Is there a bond in the 2pσ state of an electron and the charges 1 and 2/3?

An electron in ℝ³ has H = −½Δ − 1/r_A − 2/(3r_B) in atomic units, with A and B fixed R apart. In ξ = (r_A+r_B)/R and η = (r_B−r_A)/R, the level that becomes 2p in the united atom, 2pσ, has axial angular momentum m = 0, no node in ξ and one node in η. With its energy E(R), does W = E + 2/(3R) have a well, or dip under its limit at infinite R?

Bounds are rounded outwards (lower ones down, upper ones up), with the well's depth rounded down and distances after "good to" up. The percentage comes from the printed numbers.

1sσ and 2pσ never cross, so at large R they end at −1/2 (n = 1 on A) and −2/9 (n = 1 on B), 2pσ with parabolic numbers n₁ = 0, n₂ = 0. There W ≈ −2/9 − 1/(3R) (uncertified), which attracts at long range through the charges 1 and −1/3 of the fragments.

With E = −2p²/R², 2r_Ar_B(H−E) is the sum of X = −∂(ξ²−1)∂ + p²(ξ²−1) − (5/3)Rξ on ξ > 1 and Y = −∂(1−η²)∂ + p²(1−η²) − (1/3)Rη on |η| < 1. X's lowest eigenvalue α and Y's second β grow with p and cancel at the level, so 2pσ lies above a trial energy exactly when α + β > 0 there. On Laguerre and Legendre series, X and Y are diagonal plus a sum of squares. Dropping the squares beyond a cut gives exact floors under α and β, and zeroing the coefficients beyond it gives ceilings.
An uncertified scan of the curve suggests three distances, and their energies the trial value W = −0.282, where p² = (1/3)R + 0.141R²:
R = 4, p² ≈ 3.5893: α ≥ −3.71 and β ≥ 3.77, so α + β ≥ 0.06.
R = 5, p² ≈ 5.1917: α ≤ −4.677 and β ≤ 4.653, so α + β ≤ −0.024.
R = 6, p² ≈ 7.0760: α ≥ −5.64 and β ≥ 5.66, so α + β ≥ 0.02.
So W is under −0.282 at 5 but above it at 4 and 6, and has a minimum between. Shorter cuts at N Laguerre and L Legendre terms show how many that takes:
N | L | W(4) ≥ | W(5) ≤ | W(6) ≥ | well? | time
2 | 3 | −0.3724 | −0.2754 | −0.4307 | undecided | 10 ms
2 | 5 | −0.2767 | −0.2837 | −0.2827 | yes | 10 ms
2 | 7 | −0.2759 | −0.2837 | −0.2800 | yes | 10 ms

Closer triples narrow it. W(5) is at least 0.00019 under W(4.8) and 0.00023 under W(5.2). W(4.98) is at least 2.6×10⁻⁶ under W(4.96) and 1.7×10⁻⁶ under W(5). W(4.982) is at least 2.4×10⁻⁸ under W(4.98) and 1.9×10⁻⁸ under W(4.984). So a minimum lies within 0.002 of 4.982, where W ≤ −0.2837.

Here are more enclosures along 2pσ. The kinetic energy T, and W's slope, which the virial theorem gives as −(W+T)/R from unrounded values, are uncertified.
R | E | W + 2/9 | T | slope
3 | [−0.4552, −0.4551] | [−0.0108, −0.0106] | 0.456 | −0.074
4 | [−0.4425, −0.4424] | [−0.0537, −0.0535] | 0.355 | −0.020
5 | [−0.4172, −0.4171] | [−0.0617, −0.0615] | 0.283 | 0.0002
6.2 | [−0.3863, −0.3862] | [−0.0566, −0.0564] | 0.239 | 0.0065
8 | [−0.3502, −0.3501] | [−0.0447, −0.0445] | 0.219 | 0.0060
12 | [−0.3063, −0.3062] | [−0.0286, −0.0284] | 0.220 | 0.0026
15 | [−0.2892, −0.2891] | [−0.0226, −0.0224] | 0.221 | 0.0016

To cover the gaps between these points, note that the product RE falls as R grows, with slope −T. So a floor under E at R keeps W ≥ −0.34 inwards as far as (RE + 2/3)/(−0.34):
E(15) ≥ −0.29 gives RW ≥ −4.35 + 2/3, good to 10.9.
E(10.9) ≥ −0.315 gives RW ≥ −3.4335 + 2/3, good to 8.2.
E(8.2) ≥ −0.347 gives RW ≥ −2.8454 + 2/3, good to 6.5.
E(6.5) ≥ −0.38 gives RW ≥ −2.47 + 2/3, good to 5.4.
E(5.4) ≥ −0.407 gives RW ≥ −2.1978 + 2/3, good to 4.51.
E(4.51) ≥ −0.431 gives RW ≥ −1.94381 + 2/3, good to 3.76.
E(3.76) ≥ −0.448 gives RW ≥ −1.68448 + 2/3, good to 3.
E(3) ≥ −0.456 gives RW ≥ −1.368 + 2/3, good to 2.07.
E(2.07) ≥ −0.438 gives RW ≥ −0.90666 + 2/3, good to 0.8.
E(0.8) ≥ −0.367 gives RW ≥ −0.2936 + 2/3, good to 0.
That is 10 steps. W ≥ −0.295 takes 24 steps (0.1 s). W ≥ −0.2855 takes 62 steps (0.4 s).

So the least W for R ≤ 15 is in [−0.2855, −0.2837], a gap of 2.9% of the depth 0.0614 that comes next. 2pσ is bound by at least 0.0614 hartree (1.6 eV) against −2/9. Multiplying both charges by t, at R/t, multiplies E by t² and the repulsion by t³, so it stays bound for t < 1 + 0.0614×4.982/(2/3), which is at least 1.45.